A Delsarte–Yudin test of the axes through an extended cyclic code of length 16 and dimension 7 over GF(2) as a ground state of −r on ℝP¹⁵

N = 64 undirected axes in ℝ¹⁶ act as classical particles. Two at an angle θ have the distance r = sin θ. The energy E sums −r over all 2016 pairs, and E₀ is its minimum. The candidate is the axes through the sequences of length 15 over GF(2) that obey the linear recurrence with characteristic polynomial z⁷ + z⁶ + z⁵ + z² + z + 1, each followed by its sum, with each symbol replaced by ±1 and the whole vector normalized.

Bounds are rounded outwards (lower ones down, upper ones up). Unlike other decimals, differences from a bound (also as percentages) use its printed value.

Words that differ in w places have the inner product 1 − (1/8)w. The code is linear, and listing it gives each word's partners as 5 at w = 4, 28 at w = 6, 60 at w = 8, 28 at w = 10, 5 at w = 12, 1 at w = 16. Opposite points share an axis, so the counts at ± each inner product are added and halved.

With t = cos²θ, a pair has f(t) = −(1 − t)^(1/2). The zonal polynomials of ℝP¹⁵ are P₁ = (16t − 1)/15, P₂ = (120t² − 36t + 1)/85, P₃ = (704t³ − 440t² + 60t − 1)/323, P₄ = (18304t⁴ − 18304t³ + 5280t² − 440t + 5)/4845, … Decimals are calculated from unrounded values, and then rounded.
t | partners n | f | P₁ | P₂ | P₃ | P₄
0 | 30 | −1 | −1/15 | 1/85 | −1/323 | 1/969
1/16 | 28 | −0.9682458 | 0 | −5/544 | 77/20672 | −207/165376
1/4 | 5 | −0.8660254 | 1/5 | −1/170 | −5/646 | 7/3230
So E/N = ½ Σ n f = −30.7205. The candidate's structure factors S_k = 1 + Σ n P_k are S₁ = 0, S₂ = 145/136, S₃ = 5027/5168, S₄ = 41623/41344, so it's a 1-design. Any configuration's S_k are sums of squares, and for h = Σ c_k P_k,
2E/N = 64c₀ − h(1) + Σ n (f − h) + Σ_(k≥1) c_k S_k.
A bound needs h ≤ f and c₁, c₂, … ≥ 0.

Interpolating f at its own 0, 1/16, 1/16, 1/4, 1/4 gives Newton coefficients −1, 0.5080666, 0.1332986, 0.0807332, 0.06354365, and h = −0.9672432 + 0.5118451 P₁ + 0.1291936 P₂ + 0.05526236 P₃ + 0.01681977 P₄. It proves E₀/N ≥ −30.8248, and misses the candidate by (c₂S₂ + c₃S₃ + c₄S₄)/2 ≈ 0.104.

With S₁ = 0 the 63 partners have the mean t = 1/21, so Jensen's inequality suggests a tangent there. At t = 1/21, f = −0.9759001 and f′ = 0.5123475, so the tangent is h = −0.9682759 + 0.4803258 P₁. The slack f − h = (t − 1/21)² f⁽²⁾(ξ)/2 is nonnegative, like every derivative of f. Hence E₀/N ≥ (64c₀ − h(1))/2 ≈ (64 × (−0.9682759) − (−0.48795))/2, and
−30.7409 ≤ E₀/N ≤ −30.7205.

These bounds differ by 0.0204, which is 8.1% of the 0.252 saved over random positions. Of the slack, 21.9% comes from t = 0, 2.1% from t = 1/16 and 76.0% from t = 1/4. The candidate is not a ground state: numerical descent reaches a verified E/N ≤ −30.7390, which is below the candidate's E/N by 0.0185, or 91% of the gap. So −30.7409 ≤ E₀/N ≤ −30.7390.